Rabi model with a Stark term: bounds on ⟨a†a⟩

A doublet (σz = ±1, σ₊ = σ₋† = |↑⟩⟨↓|) couples to an untruncated oscillator a. In units of a's quantum,
H = a†a + 0.1σz − 0.1σz a†a + 0.6(a + a†)(σ₊ + σ₋).
Enclose ⟨a†a⟩ in the lowest of the states that H connects to |0,↑⟩ (no quanta).

Bounds are rounded outwards (lower ones down, upper ones up), and pivots are rounded down. Widths come from the printed numbers.

aσ₋ annihilates |0,↑⟩, and a†σ₋ and a†σ₊ alternately generate |0,↑⟩, |1,↓⟩, |2,↑⟩, |3,↓⟩, |4,↑⟩, …. In this chain d(n) = ⟨n|H|n⟩ and β(n) = ⟨n−1|H|n⟩², counting sites from 0.
|2j,↑⟩: d(2j) = 2j + 0.1 − 0.1(2j) = 1.8j + 0.1, β(2j) = 0.36(2j).
|2j+1,↓⟩: d(2j+1) = (2j+1) − 0.1 + 0.1(2j+1) = 2.2j + 1, β(2j+1) = 0.36(2j+1).
Thus d = 0.1, 1, 1.9, 3.2, 3.7, 5.4, 5.5, 7.6, … and β = 0, 0.36, 0.72, 1.08, 1.44, 1.8, 2.16, 2.52, ….

The lowest state is a trial state for H + εa†a, whose lowest level therefore obeys E(ε) ≤ E(0) + ε⟨a†a⟩. So E(0) is needed from above, and E(±ε) from below. The state ψ = (100, −66, 30, −10, 3, −1) has Σψ² = 15366 and Σdψ² = 1000 + 4356 + 1710 + 320 + 33.3 + 5.4 = 7424.7, and the links subtract 2(6600√0.36 + 1980√0.72 + 300√1.08 + 30√1.44 + 3√1.8) ≥ 11983.7, so ⟨H⟩ ≤ (7424.7 − 11983.7)/15366 ≤ −0.2966. Its own value of a†a, (4356 + 1800 + 300 + 36 + 5)/15366 ≈ 0.423, is no bound.

For ε = 0.05, d(2j) = 1.9j + 0.1 and d(2j+1) = 2.3j + 1.05. For any weight q > 0, a link can lower the energy by at most qψ(n)² + (β/q)ψ(n−1)², by a completed square. So H ≥ diag R, with R(n) = d(n) − q(n) − β(n+1)/q(n+1) and q(0) = 0. The weights q(2j) = 0.75(2j) and q(2j+1) = 0.75(2j+1) give
R(2j) = 1.9j + 0.1 − 0.75(2j) − 0.48 = 0.4j − 0.38,
R(2j+1) = 2.3j + 1.05 − 0.75(2j+1) − 0.48 = 0.8j − 0.18.
Beyond site 5, R(n) ≥ R(6) = 0.82 ≥ x = −0.2766, so there the pivots of H − x, eliminated inwards by p(n) = d(n) − x − β(n+1)/p(n+1), are at least q(n). From q(6) = 4.5, rounding down:
p(5): 5.9266 − 2.16/4.5 → 5.4466
p(4): 4.1766 − 1.8/5.4466 → 3.8461
p(3): 3.6266 − 1.44/3.8461 → 3.2521
p(2): 2.2766 − 1.08/3.2521 → 1.9445
p(1): 1.3266 − 0.72/1.9445 → 0.9563
p(0): 0.3766 − 0.36/0.9563 → 0.0001
All are positive, so E(0.05) ≥ −0.2766.

For ε = −0.05, d(2j) = 1.7j + 0.1 and d(2j+1) = 2.1j + 0.95. The same q gives R(2j) = 0.2j − 0.38 and R(2j+1) = 0.6j − 0.28. Beyond site 5, R(n) ≥ R(6) = 0.22 ≥ x = −0.3194, and from q(6) = 4.5:
p(5): 5.4694 − 2.16/4.5 → 4.9894
p(4): 3.8194 − 1.8/4.9894 → 3.4586
p(3): 3.3694 − 1.44/3.4586 → 2.953
p(2): 2.1194 − 1.08/2.953 → 1.7536
p(1): 1.2694 − 0.72/1.7536 → 0.8588
p(0): 0.4194 − 0.36/0.8588 → 0.0002
So E(−0.05) ≥ −0.3194.

Hence ⟨a†a⟩ ≥ (−0.2766 + 0.2966)/0.05 = 0.4 and ⟨a†a⟩ ≤ (−0.2966 + 0.3194)/0.05 = 0.456. With more digits in the energies, and ⟨a†a⟩ ≈ 0.427 as the scale:
last site kept | ε | lower | upper | width/⟨a†a⟩
2 | ±0.1 | 0.13 | 0.74 | 1.4
2 | ±0.01 | −2.18 | 3.04 | 12
2 | ±0.001 | −25.6 | 26.5 | 122
5 | ±0.1 | 0.386 | 0.476 | 0.21
5 | ±0.01 | 0.420 | 0.434 | 0.033
5 | ±0.001 | 0.405 | 0.448 | 0.10
9 | ±0.1 | 0.386 | 0.476 | 0.21
9 | ±0.01 | 0.4222 | 0.4311 | 0.021
9 | ±0.001 | 0.42617 | 0.42706 | 0.0021

The curvature −E″(0) ≈ 0.88 adds about 0.88|ε| to the width at small ε, while errors in the energies are divided by |ε|. From the row with last site 9 and ε = ±0.001, 0.42617 ≤ ⟨a†a⟩ ≤ 0.42706.